The vertical doublet–quartet gap of the As atom, by partitioning

As is a free atom. Ĥ is the Coulomb Hamiltonian of 5 electrons in all 13 cc-pVDZ orbitals outside a frozen core of 28 electrons, where Hartree–Fock (ROHF) fills 4s² 4p³. Its rounded integrals define a finite-basis problem, not the continuum one. Energies are in mEh, with totals counted from E(ROHF) = −2234.166 Eh. The spin-averaged Fock levels are 4s −685, 4p −149, 5s 458, 5p 570 and 4d 667. Percentages are uncertified weights of vectors in excitations i → a of the ROHF determinant (only the largest are listed).

Bound G = E(quartet) − E(doublet) between the lowest states of each spin in these orbitals (labels in D₂h), from growing sets of perturbatively selected configurations. Bounds are rounded outwards. Widths are taken from the printed bounds; other table entries, intermediate steps and diagnostics use unrounded values.

As an exception, the bounds on G come from the printed bounds on the two energies. The Ritz bound U is rounded up.

Each set starts from the heaviest configuration in its spin's lowest state, as found by an untimed diagonalization. The kept configurations give a Ritz bound U, with residual r. Replacing Ĥ's block among the others by anything smaller gives a lower bound, as a small Schur complement. Two choices are a flat floor q, and a scaled diagonal U + κ(D − U), with D each configuration's mean energy. The best q and κ are found from that whole block, and proved by Cholesky factorizations. For small r, the scaled bound is usually about U − e₂/κ, where e₂ = Σr²/(D − U) is the second-order correction.

The doublet (1600 ²Au states) starts from ROHF's occupations. Its largest second-order terms are 43.8 (4s → 4d), 15.7 (4p² → 4d²) and 6.41 (4s 4p → 5p 4d). 
kept | ms | U | ‖r‖ | q | flat bound | e₂ | κ | scaled bound | state that limits κ
2 | 5500 | 68.0 | 333 | 477 | −118.8 | 87.5 | 0.57 | −61.7 | 76% 4p → 5p
7 | 4200 | 47.1 | 290 | 477 | −110.6 | 60.4 | 0.59 | −53.5 | 76% 4p → 5p
28 | 3700 | 22.2 | 228 | 478 | −85.2 | 31.6 | 0.60 | −35.3 | 76% 4p → 5p
100 | 3200 | −2.4 | 109 | 493 | −35.5 | 6.12 | 0.64 | −16.4 | 74% 4p → 5p
287 | 4100 | −7.6 | 49.7 | 590 | −15.5 | 0.985 | 0.73 | −9.8 | 47% 4p → 5p
721 | 5300 | −8.43 | 21.0 | 1348 | −8.95 | 0.146 | 0.86 | −8.83 | 34% 4p³ → 5s 5p 4d
With 287 kept, the scaled bound is 1.2 under the uncertified −8.581, and the flat one 6.9. The estimate e₂/κ = 0.17 fails in the last row, whose scaled bound is 0.40 below U.

The quartet (1052 ⁴Au states) starts from ROHF's occupations. Its largest second-order terms are 43.1 (4s → 4d), 15.1 (4p² → 4d²) and 6.62 (4s 4p → 5p 4d). With a residual norm of 321.36 and q = 512, the flat bound is 256.00 − √(256.00² + 321.36²) ≈ −154.9.
kept | ms | U | ‖r‖ | q | flat bound | e₂ | κ | scaled bound | state that limits κ
1 | 1100 | 0 | 321 | 512 | −154.9 | 84.0 | 0.67 | −110.1 | 44% 4s → 5s
9 | 980 | −17.0 | 282 | 513 | −140.4 | 59.8 | 0.68 | −98.6 | 45% 4s → 5s
22 | 1200 | −46.2 | 205 | 515 | −113.5 | 25.3 | 0.70 | −81.4 | 68% 4p → 5p
75 | 1300 | −66.4 | 93.4 | 533 | −81.4 | 4.18 | 0.74 | −72.2 | 53% 4p → 5p
200 | 880 | −70.00 | 41.4 | 559 | −72.94 | 0.657 | 0.76 | −70.90 | 47% 4s → 5s
473 | 2000 | −70.53 | 17.1 | 1056 | −70.81 | 0.100 | 0.83 | −70.66 | 58% 4p² → 5s 4d
With 200 kept, the scaled bound is 0.27 under the uncertified −70.632, and the flat one 2.3. Ignoring the signs outside the kept 200, as Gershgorin's discs do, would cut κ from 0.76 to 0.40.

Factorizations show that no other symmetry of either spin in this space falls below its bound. Row by row, with the better lower bound, G lies in [−178.1, 61.7], [−145.7, 36.5], [−103.6, −10.9], [−69.8, −50.0], [−63.30, −60.20] and [−62.23, −61.70]. The last is [−1.694, −1.678] eV, with a width of 0.85% of the uncertified |G| = 62.05 mEh. In this space the quartet is lower, as row 3 is the first to show.